3-state Potts model on the bcc lattice, with J₁, J₂ and J₃

The infinite bcc lattice consists of the integer points (x, y, z) with all three coordinates even or all odd, with metric R² = x² + y² + z². Each site has one of 3 colours s, and H = Σ J δ(sᵢ, sⱼ), counting each pair once, with couplings labelled by symmetry class.

class | R² | example | pairs per site
1 | 3 | (0,0,0) to (1,1,1) | 4
2 | 4 | (0,0,0) to (2,0,0) | 3
3 | 8 | (0,0,0) to (2,2,0) | 6

Bound the ground-state energy per site, E₀, for (J₁, J₂, J₃) = (−8, 6, 1), (−2, 1, 2), (3, 1, 1), (−4, −3, 1), (4, 3, 1) and (1, 1, 1).

With spatial averages P = ⟨δ(sᵢ, sⱼ)⟩, the energy per site is E = 4J₁P₁ + 3J₂P₂ + 6J₃P₃. An inequality that holds in every state of a small cluster can be averaged over all the cluster's symmetry images. That makes it a linear constraint on these moments in any configuration, periodic or not. Below, a, b, c, … are the values on a cluster's sites, in order, and brackets give the classes of their pairs. Each step adds a constraint that the last optimum violates, and minimizes E again. The steps were picked from a wider search, with the final certificate known.

For (−8, 6, 1), E = −32P₁ + 18P₂ + 6P₃. Term by term, E ≥ −32 at the moments (P₁, P₂, P₃) = (1, 0, 0).
On the triangle a (0,0,0), b (2,0,0), c (1,1,1) [ac, bc in class 1; ab in 2], weights 1, 1, −1 give ⟨Σ N²⟩ = 3 − 4P₁ + 2P₂ ≥ 1, or L₁ = 1 − 2P₁ + P₂ ≥ 0. Here N is the total weight of the sites of one colour, and 3 integers with a given sum have the least Σ N² when as equal as possible. It was −1 at the last optimum; now linear programming gives E ≥ −16 at (1/2, 0, 0).
On the tetrahedron a (0,0,0), b (2,0,0), c (0,2,0), d (1,1,1) [ad, bd, cd in 1; ab, ac in 2; bc in 3], weights 1, 1, 1, −1 give ⟨Σ N²⟩ = 4 − 6P₁ + 4P₂ + 2P₃ ≥ 1+1, or L₂ = 1 − 3P₁ + 2P₂ + P₃ ≥ 0. It was −1/2; now E ≥ −14 at (1, 1, 0).
On (0,0,0), (2,2,0), (1,1,1) [ac, bc in 1; ab in 3], weights 1, 1, −1 give ⟨Σ N²⟩ = 3 − 4P₁ + 2P₃ ≥ 1, or L₃ = 1 − 2P₁ + P₃ ≥ 0. It was −1; now E ≥ −40/3 at (2/3, 1/3, 1/3).
On a (1,1,−1), b (0,0,0), c (2,0,0), d (0,2,0), e (1,1,1) [ab, ac, ad, be, ce, de in 1; ae, bc, bd in 2; cd in 3], weights −1, 1, 1, 1, −1 give ⟨Σ N²⟩ = 5 − 12P₁ + 6P₂ + 2P₃ ≥ 1, or L₄ = 2 − 6P₁ + 3P₂ + P₃ ≥ 0. It was −2/3; now E ≥ −32/3 at (1/3, 0, 0).
On the square a (0,0,0), b (2,0,0), c (0,2,0), d (2,2,0) [ab, ac, bd, cd in 2; ad, bc in 3], unit weights give ⟨Σ N²⟩ = 4 + 8P₂ + 4P₃ ≥ 4+1+1, or L₅ = −1 + 4P₂ + 2P₃ ≥ 0. It was −1; now E ≥ −31/3 at (5/12, 0, 1/2).
On the octahedron a (1,1,−1), b (0,0,0), c (2,0,0), d (0,2,0), e (2,2,0), f (1,1,1) [ab, ac, ad, ae, bf, cf, df, ef in 1; af, bc, bd, ce, de in 2; be, cd in 3], weights −1, 1, 1, 1, 1, −1 give ⟨Σ N²⟩ = 6 − 16P₁ + 10P₂ + 4P₃ ≥ 1+1, or L₆ = 2 − 8P₁ + 5P₂ + 2P₃ ≥ 0. It was −1/3; now E ≥ −10 at (1/2, 0, 1).
The certificate is E + 10 = 4L₄ + L₆ + P₂, in which no term is negative. From above, a search of periodic cells suggests colour 1 where x + y + z ≡ 0, 1 mod 4; otherwise colour 2 (4-site cell). Per cell 8 of 16, 0 of 12 and 24 of 24 pairs are alike, which matches the optimum, so E₀ = −10.
Relative to the ordering energy (a uniformly random configuration’s energy minus this one’s), −8/3 + 10 = 22/3, the gap went 300%, 82%, 55%, 45%, 9.1%, 4.5%, 0, and dropping one constraint reopens it to 9.1% (L₄) or 4.5% (L₆). For general couplings the multipliers are −2J₁ − 12J₃ on L₄, J₁ + 9J₃ on L₆ and J₁ + 3J₂ − 9J₃ on P₂. Varying J₂ alone, the proof holds for J₂ ≥ 17/3.

For (−2, 1, 2), E = −8P₁ + 3P₂ + 12P₃. With L₁ to L₆, E ≥ −14/5 at (1/2, 2/5, 0).
On the regular tetrahedron a (0,0,0), b (2,2,0), c (2,0,2), d (0,2,2) [all pairs in class 3], unit weights give ⟨Σ N²⟩ = 4 + 12P₃ ≥ 4+1+1, or L₇ = −1 + 6P₃ ≥ 0. It was −1; now E ≥ −19/15 at (7/12, 7/15, 1/6).
On the tetrahedron a (2,0,0), b (0,2,0), c (1,1,1), d (0,0,2) [ac, bc, cd in 1; ab, ad, bd in 3], weights 1, 1, −1, 1 give ⟨Σ N²⟩ = 4 − 6P₁ + 6P₃ ≥ 1+1, or L₈ = 1 − 3P₁ + 3P₃ ≥ 0. It was −1/4; now E ≥ −1 at (1/2, 1/3, 1/6).
The certificate is E + 1 = (3/5)L₆ + (19/15)L₇ + (16/15)L₈. Take colour 1 where x − z ≡ 0 mod 3; colour 2 for 2; otherwise colour 3 (3-site cell). Per cell 6 of 12, 3 of 9 and 3 of 18 pairs are alike, which matches the optimum, so E₀ = −1.
Relative to the ordering energy, 7/3 + 1 = 10/3, the gap went 54%, 8.0%, 0, and dropping one constraint reopens it to 5.0% (L₆), 28% (L₇) or 8.0% (L₈). The simpler choice of colour 1 everywhere has moments (1, 1, 1), so the certificate's nonzero terms are L₆ = 1, L₇ = 5 and L₈ = 1, and it lies (3/5)·1 + (19/15)·5 + (16/15)·1 = 8 above the lower bound.

For (3, 1, 1), E = 12P₁ + 3P₂ + 6P₃. With L₁ to L₈, E ≥ 3/2 at (0, 1/6, 1/6).
On the rhombus a (1,−1,−1), b (0,0,0), c (2,0,0), d (1,1,1) [ab, ac, bd, cd in 1; bc in 2; ad in 3], unit weights give ⟨Σ N²⟩ = 4 + 8P₁ + 2P₂ + 2P₃ ≥ 4+1+1, or L₉ = −1 + 4P₁ + P₂ + P₃ ≥ 0. It was −2/3; now E ≥ 7/2 at (0, 5/6, 1/6).
On the centred tetrahedron a (0,0,0), b (2,2,0), c (1,1,1), d (2,0,2), e (0,2,2) [ac, bc, cd, ce in 1; ab, ad, ae, bd, be, de in 3], unit weights give ⟨Σ N²⟩ = 5 + 8P₁ + 12P₃ ≥ 4+4+1, or L₁₀ = −1 + 2P₁ + 3P₃ ≥ 0. It was −1/2; now E ≥ 81/22 at (7/44, 3/22, 5/22).
On the sites of L₄, unit weights give ⟨Σ N²⟩ = 5 + 12P₁ + 6P₂ + 2P₃ ≥ 4+4+1, or L₁₁ = −2 + 6P₁ + 3P₂ + P₃ ≥ 0. It was −9/22; now E ≥ 27/7 at (1/14, 3/7, 2/7).
On a (1,1,−1), b (0,0,0), c (2,0,0), d (0,2,0), e (1,1,1), with [ab] for δ(a, b), add these lines, whose means follow the arrows:
  2([ab] + [ac] + [ad] + [be] + [ce] + [de]) → 12P₁
  2[ae] + [bc] + [bd] → 4P₂
  [cd] → P₃
Over 3⁵ states the least sum is 3, so L₁₂ = −3 + 12P₁ + 4P₂ + P₃ ≥ 0. It was −1/7; now E ≥ 75/19 at (2/19, 7/19, 5/19).
On a (1,1,−1), b (0,0,0), c (2,0,0), d (0,2,0), e (1,−1,1), f (−1,1,1), g (1,1,1), k (0,0,2), add:
  4[bg] + 3([ab] + [be] + [bf] + [cg] + [dg] + [gk]) + 2([ac] + [ad] + [ce] + [df] + [ek] + [fk]) → 34P₁
  2([ag] + [bc] + [bd] + [bk] + [eg] + [fg]) → 12P₂
  [ae] + [af] + [cd] + [ck] + [dk] + [ef] → 6P₃
Over 3⁸ states the least sum is 10, so L₁₃ = −5 + 17P₁ + 6P₂ + 3P₃ ≥ 0. It was −4/19; now E ≥ 4 at (0, 2/3, 1/3).
The certificate is E − 4 = (13/8)L₁₀ + (3/8)L₁₂ + (1/4)L₁₃. Take colour 1 where z ≡ 0 mod 3; colour 2 for 2; otherwise colour 3 (3-site cell). Per cell 0 of 12, 6 of 9 and 6 of 18 pairs are alike, which matches the optimum, so E₀ = 4.
Relative to the ordering energy, 7 − 4 = 3, the gap went 83%, 17%, 11%, 4.8%, 1.8%, 0, and dropping one constraint reopens it to 17% (L₁₀) or 1.8% (L₁₃). Dropping just L₁₂ costs nothing. As P₃ = 1/3 + (1/6)L₁₀ − (1/2)L₁₂ + (1/3)L₁₃, any configuration within ε of E₀ has 1/3 − (4/3)ε ≤ P₃ ≤ 1/3 + (4/3)ε.

For (−4, −3, 1), E = −16P₁ − 9P₂ + 6P₃. With L₁ to L₁₃, E ≥ −19 at (1, 1, 1).
The certificate is E + 19 = 6L₃ + 4(1 − P₁) + 9(1 − P₂). Take colour 1 everywhere. Per cell 4 of 4, 3 of 3 and 6 of 6 pairs are alike, which matches the optimum, so E₀ = −19.
Relative to the ordering energy, −19/3 + 19 = 38/3, dropping one constraint reopens the gap to 11% (L₃). For general couplings the multipliers are 6J₃ on L₃, −4J₁ − 12J₃ on (1 − P₁) and −3J₂ on (1 − P₂). Varying J₃ alone, the proof holds for 0 ≤ J₃ ≤ 4/3.

For (4, 3, 1), E = 16P₁ + 9P₂ + 6P₃. With L₁ to L₁₃, E ≥ 116/19 at (17/76, 3/19, 7/38).
On a (1,1,−1), b (0,0,0), c (2,0,0), d (0,2,0), e (2,2,0), f (1,−1,1), g (−1,1,1), k (1,1,1), l (0,0,2), m (2,0,2), o (0,2,2), p (2,2,2), add:
  6([bk] + [ck] + [dk] + [kl]) + 4([ab] + [ac] + [ad] + [bf] + [bg] + [cf] + [dg] + [fl] + [gl]) + 2([ek] + [km] + [ko]) − 2[kp] → 64P₁
  5([bc] + [bd] + [bl]) + 4([ak] + [fk] + [gk]) + [ce] + [cm] + [de] + [do] + [ep] + [lm] + [lo] + [mp] + [op] → 36P₂
  5([cd] + [cl] + [dl]) + 4([af] + [ag] + [fg]) + [be] + [bm] + [bo] + [em] + [eo] + [mo] − 3([cp] + [dp] + [lp]) → 24P₃
  4([al] + [cg] + [df]) − 4([ap] + [fp] + [gp]) → 0, in a further class 4, with R² = 11
  [co] + [dm] + [el] − 3[bp] → 0, in a further class 5, with R² = 12
Over 3¹² states the least sum is 27, so L₁₄ = −27 + 64P₁ + 36P₂ + 24P₃ ≥ 0. It was −49/19; now E ≥ 27/4 at (5/42, 31/84, 16/63).
The certificate is E − 27/4 = (1/4)L₁₄. Take colour 1 where x + y + z ≡ 0 mod 3; colour 2 for 2; otherwise colour 3 (3-site cell). Per cell 3 of 12, 0 of 9 and 9 of 18 pairs are alike, and the moments are (1/4, 0, 1/2), so 27/4 ≤ E₀ ≤ 7. The gap, (1/4)·1 = 1/4, comes from L₁₄ = 1. The search did not close it.
Relative to the ordering energy, 31/3 − 7 = 10/3, the gap went 27%, 7.5%, and dropping one constraint widens it to 27% (L₁₄). The simpler choice of colour 1 where x ≡ 0 mod 2; otherwise colour 2 (2-site cell) has moments (0, 1, 1), so the certificate's nonzero term is L₁₄ = 33, and it lies (1/4)·33 = 33/4 above the lower bound.

For (1, 1, 1), E = 4P₁ + 3P₂ + 6P₃. With L₁ to L₁₄, E ≥ 41/16 at (17/64, 1/6, 1/6).
On the sites of L₁₄, add:
  8([ab] + [bf] + [bg] + [bk]) + 4([ac] + [ad] + [cf] + [ck] + [dg] + [dk] + [fl] + [gl] + [kl]) − 4[kp] → 64P₁
  8([ak] + [fk] + [gk]) + 5([bc] + [bd] + [bl]) + [ce] + [cm] + [de] + [do] + [ep] + [lm] + [lo] + [mp] + [op] → 48P₂
  8([af] + [ag] + [fg]) + 5([cd] + [cl] + [dl]) + [be] + [bm] + [bo] + [cp] + [dp] + [em] + [eo] + [lp] + [mo] → 48P₃
  4([al] + [cg] + [df]) − 4([ap] + [fp] + [gp]) → 0, in class 4
  [co] + [dm] + [el] − 3[bp] → 0, in class 5
Over 3¹² states the least sum is 35, so L₁₅ = −35 + 64P₁ + 48P₂ + 48P₃ ≥ 0. It was −2; now E ≥ 43/16 at (1/4, 11/48, 1/6).
The certificate is E − 43/16 = (1/2)L₇ + (1/16)L₁₅. Take colour 1 at (0,0,0), (3,1,1); colour 2 at (1,3,1), (0,0,2), (1,1,3); otherwise colour 3, with periods (2,2,2), (2,−2,2), (−2,2,2) (8-site cell). Per cell 10 of 32, 4 of 24 and 8 of 48 pairs are alike, and the moments are (5/16, 1/6, 1/6), so 43/16 ≤ E₀ ≤ 11/4. The gap, (1/16)·1 = 1/16, comes from L₁₅ = 1. The search did not close it.
Relative to the ordering energy, 13/3 − 11/4 = 19/12, the gap went 12%, 3.9%, and dropping one constraint widens it to 12% (L₇) or 12% (L₁₅). The simpler choice of colour 1 where 2x + z ≡ 0, 1 mod 6; colour 2 for 4, 5; otherwise colour 3 (6-site cell) has moments (1/4, 1/3, 1/6), so the certificate's nonzero term is L₁₅ = 5, and it lies (1/16)·5 = 5/16 above the lower bound.

The searches whose results were kept took 2 s.